Building the Kantorovich potential of three atoms on 9 sites of a Lieb lattice

A finite lattice model has three atoms, at most one per site. The sites are A (3,0), B (0,1), C (1,1), D (2,1), E (3,1), F (4,1), G (5,1), H (3,2), J (3,3):

        A
  B C D E F G
        H
        J

The soft-core pair energy 100/(1 + r⁶/64) is rounded to w = 98, 89, 50, 34, 11, 8, 6, 3, 2, 0 at squared distances r² = 1, 2, 4, 5, 8, 9, 10, 13, 16, 25. The mean occupations are ρ = A 0.2, B 0.2, C 0.2, D 0.2, E 0.3, F 0.4, G 0.5, H 0.6, J 0.4. A plan is a mixture of configurations (lists of occupied sites) with these means, and V is the least mean repulsion of any plan. No quantum state with these occupations has less.

The pair energies are
  B  C  D  E  F  G  H  J
A 6 34 89 98 89 34 50  8
B   98 50  8  2  0  6  3
C      98 50  8  2 34 11
D         98 50  8 89 34
E            98 50 98 50
F               98 89 34
G                  34 11
H                     98

Given any potential u on the sites, call a configuration's repulsion minus its sum of u its net energy. If c is the lowest of the 84 net energies, averaging gives V ≥ c + Σ u_i ρ_i. Start from the Hartree potential Σ_{j≠i} w_ij ρ_j, rounded: u = A 141, B 39, C 90, D 168, E 194, F 175, G 88, H 157, J 104. The lowest is DFJ, with c = 118 − 168 − 175 − 104 = −329, so V ≥ −329 + 395.6 = 66.6.

If every lowest configuration has at most k atoms in a set S, but ρ(S) > k, raising u on S by δ gains δ(ρ(S) − k), until a fuller configuration ties. Each step scans many sets for an S with a large gain. It lists the configurations that are lowest, then one that ties with them soonest and its present net energy.
1. S = BGH has ρ = 1.3 but gets none from DFJ. DGJ has 1 there, at 53 − 168 − 88 − 104 = −307, so δ = 22. Now u = (141, 61, 90, 168, 194, 175, 110, 179, 104), c = −329, V ≥ 95.2.
2. S = ACEFGHJ has ρ = 2.6 but gets 2 from DFJ, DGJ. CFJ has 3 there, at 53 − 90 − 175 − 104 = −316, so δ = 13. Now u = (154, 61, 103, 168, 207, 188, 123, 192, 117), c = −355, V ≥ 103.
3. S = BEFGH has ρ = 2 but gets 1 from CFJ, DFJ, DGJ. CFH has 2 there, at 131 − 103 − 188 − 192 = −352, so δ = 3. Now u = (154, 64, 103, 168, 210, 191, 126, 195, 117), c = −358, V ≥ 106.
4. S = EFGHJ has ρ = 2.2 but gets 2 from CFH, CFJ, DFJ, DGH, DGJ. EGH has 3 there, at 182 − 210 − 126 − 195 = −349, so δ = 9. Now u = (154, 64, 103, 168, 219, 200, 135, 204, 126), c = −376, V ≥ 107.8.
5. S = BFGHJ has ρ = 2.1 but gets 2 from CFH, CFJ, DFJ, DGH, DGJ, EGH. BFH has 3 there, at 97 − 64 − 200 − 204 = −371, so δ = 5. Now u = (154, 69, 103, 168, 219, 205, 140, 209, 131), c = −386, V ≥ 108.3.
6. S = A has ρ = 0.2 but gets none from BFH, CFH, CFJ, DFJ, DGH, DGJ, EGH. AGH has 1 there, at 118 − 154 − 140 − 209 = −385, so δ = 1. Now u = (155, 69, 103, 168, 219, 205, 140, 209, 131), c = −386, V ≥ 108.5.
7. S = ABEJ has ρ = 1.1 but gets at most 1 from AGH, BFH, CFH, CFJ, DFJ, DGH, DGJ, EGH. BEF has 2 there, at 108 − 69 − 219 − 205 = −385, so δ = 1. Now u = (156, 70, 103, 168, 220, 205, 140, 209, 132), c = −387, V ≥ 108.6.

The lowest configurations can now be mixed into ρ, and such a plan attains the bound:
probability | configuration | repulsion | sum of u
0.2 | AGH | 34 + 50 + 34 = 118 | 505
0.2 | CFJ | 8 + 11 + 34 = 53 | 440
0.2 | EGH | 50 + 98 + 34 = 182 | 569
0.1 | BEH | 8 + 6 + 98 = 112 | 499
0.1 | BFH | 2 + 6 + 89 = 97 | 484
0.1 | DFJ | 50 + 34 + 34 = 118 | 505
0.1 | DGJ | 8 + 34 + 11 = 53 | 440
Hence V = 0.2·118 + 0.2·53 + 0.2·182 + 0.1·112 + 0.1·97 + 0.1·118 + 0.1·53 = 108.6, which is 89.14 below the mean field, Σ_{i<j} w_ij ρ_i ρ_j = 197.74. Relative to that 89.14, the gap was 47% initially, 6.3% after step 2, 0.90% after step 4 and 0.11% after step 6.

Since c doesn't depend on ρ, the same u is a tangent bound for every other density:
charge moved | tangent bound | exact | an optimal plan
0.1 from B to A | 108.6 + 0.1·86 = 117.2 | 117.2 | 0.3 AGH + 0.2 CFJ + 0.2 DFJ + 0.2 EGH + 0.1 BEH
0.2 from J to F | 108.6 + 0.2·73 = 123.2 | 126.3 | 0.2 AGH + 0.2 EGH + 0.1 BEF + 0.1 BFH + 0.1 CFH + 0.1 CFJ + 0.1 DFG + 0.1 DFJ
0.4 from H to B | 108.6 − 0.4·139 = 53 | 62.8 | 0.2 BEF + 0.2 CFJ + 0.2 DGJ + 0.1 ABG + 0.1 ABH + 0.1 BEG + 0.1 BGH
0.5 from G to A | 108.6 + 0.5·16 = 116.6 | 138.8 | 0.2 ABH + 0.2 AEH + 0.2 DFJ + 0.1 ACH + 0.1 AEJ + 0.1 AFJ + 0.1 CFH